Completing the square for H₈⁷⁺ as a bicapped trigonal antiprism

Nuclei 1–3 (charge 1) are at height z = 0.3, 0.3 from the z axis, at azimuths 0°, 120° and 240°; nuclei 4–6 (charge 1) are at height z = −0.3, 0.3 from the z axis, at azimuths 60°, 180° and 300°; nucleus 7 (charge 1) is at (0,0,0.7); nucleus 8 (charge 1) is at (0,0,−0.7). They are held fixed. An electron in ℝ³, at distances r₁, …, r₈ from them, has H = −½Δ − 1/r₁ − … − 1/r₈ in atomic units. We bound its ground energy E from below by an inequality that holds point by point.

Bounds are rounded outwards (lower ones down, upper ones up). Gaps, and the percentages of them closed, come from the printed numbers.

For any real vector field F, ‖∇ψ + Fψ‖² ≥ 0 shows that E is at least the infimum of W = V + ½div F − ½|F|², V being H's potential. With unit vectors uᵢ pointing away from the nuclei, div uᵢ = 2/rᵢ. So F = u₁ + u₂ + u₃ + u₄ + u₅ + u₆ + u₇ + u₈ cancels V exactly, but reaches |F| = 8 far away and proves only E ≥ −32.

The point group D₃d makes the sites within {1–6} and {7,8} equivalent. The distances are
site | to 1 | to 2 | to 3 | to 4 | to 5 | to 6 | to 7 | to 8
1 | 0 | 0.520 | 0.520 | 0.671 | 0.849 | 0.671 | 0.5 | 1.04
7 | 0.5 | 0.5 | 0.5 | 1.04 | 1.04 | 1.04 | 0 | 1.4

Keep those cusps but let F = Σ fᵢuᵢ weaken with tᵢ = rᵢ/(rᵢ + 0.6). Then V + ½div F = Σ [(fᵢ − Zᵢ)/rᵢ + ½uᵢ·∇fᵢ], Zᵢ being the charges. Tuning the coefficients, and then searching among round ones nearby, gives
f₁ = 1 − 2t₁ − 1.5t₁² + t₁(t₂+t₃) + t₁t₅ + 0.5t₁t₇ + 0.5t₁t₈,
f₇ = 1 + 0.5t₇ − 1.5t₇² − t₇(t₁+t₂+t₃) + 0.5t₇t₈,
and the others by symmetry. Far away every t is 1, so Σ fᵢ = 6×1.5 + 2×(−2.5) = 4 and W = −8. At some nearer points, in floating point, with W from the two rounded columns before it:
point | all tᵢ | all fᵢ | V + ½div F | ½F² | W
centroid | 0.41 0.41 0.41 0.41 0.41 0.41 0.54 0.54 | 0.65 0.65 0.65 0.65 0.65 0.65 0.31 0.31 | −11.246 | 0.000 | −11.246
midway 1–7 | 0.29 0.43 0.43 0.58 0.60 0.58 0.29 0.67 | 0.85 0.64 0.64 0.54 0.42 0.54 0.78 −0.42 | −8.479 | 1.767 | −10.246
midway 1–2 | 0.30 0.30 0.43 0.51 0.55 0.55 0.42 0.63 | 0.80 0.80 0.57 0.63 0.49 0.49 0.65 −0.15 | −10.042 | 0.751 | −10.793
midway 1–4 | 0.36 0.45 0.51 0.36 0.51 0.45 0.55 0.55 | 0.82 0.63 0.47 0.82 0.47 0.63 0.24 0.24 | −9.631 | 1.320 | −10.951
midway 1–8 | 0.47 0.52 0.52 0.32 0.43 0.32 0.60 0.47 | 0.68 0.51 0.51 0.79 0.56 0.79 −0.01 0.55 | −10.498 | 0.519 | −11.017
At a nucleus W stays finite, but can depend on the direction of approach: −9.98 ± 0.81 at 1 and −9.98 ± 0.59 at 7. The lowest value that a search finds is −11.285, at the distances 0.18, 0.68, 0.68, 0.75, 1.0, 0.75, 0.61, 1.1 from the nuclei. Points prove nothing between them, so interval arithmetic covers space, up to symmetry, with about 50000 boxes, and proves W ≥ −11.29 in all of them and beyond. Hence E ≥ −11.29.

W is concave in the coefficients, so tuning them is a convex problem. The proved floors below come from unrounded coefficients, tuned with a penalty on their size and a margin far away to spare boxes; the last column is the optimum without those, on sample points and uncertified. If ten million boxes give no proof, the penalty is raised, and the table counts only the last try. Gaps are measured from the top of −10.8813 ≤ E ≤ −10.8799, which 17 Sturmian shells give in 1.2 s.
terms in fᵢ | coefficients | E ≥ | gap/(−E) | boxes | time | optimum
tᵢ | 2 | −14.4 | 32% | 2000 | 0.5 s | −14.3
up to tᵢ² | 4 | −13.3 | 22% | 6000 | 0.3 s | −13.2
up to tᵢ⁴ | 8 | −12 | 10% | 200000 | 0.6 s | −11.7
up to tᵢ², tᵢtⱼ | 12 | −11.06 | 1.7% | 2000000 | 13 s | −11.02
up to tᵢ³, tᵢtⱼ | 14 | −10.968 | 0.81% | 1000000 | 8.2 s | −10.952
up to tᵢ⁴, tᵢtⱼ, tᵢ²tⱼ, tᵢtⱼ² | 32 | −10.898 | 0.17% | 7000000 | 49 s | −10.889

From the optimum −13.2, two more powers of tᵢ close 65% of the gap, and the products tᵢtⱼ instead close 94%. Leaving out one product and its symmetric partners lowers the optimum −11.02 to −11.18 for t₁t₇ (0.5 apart), −11.11 for t₁t₄ (0.671 apart), −11.08 for t₁t₈ (1.04 apart) and −11.05 for t₁t₅ (0.849 apart), but widens the fourth row's optimal gap by under a fifth for t₁t₂ (0.520 apart) or t₇t₈ (1.4 apart).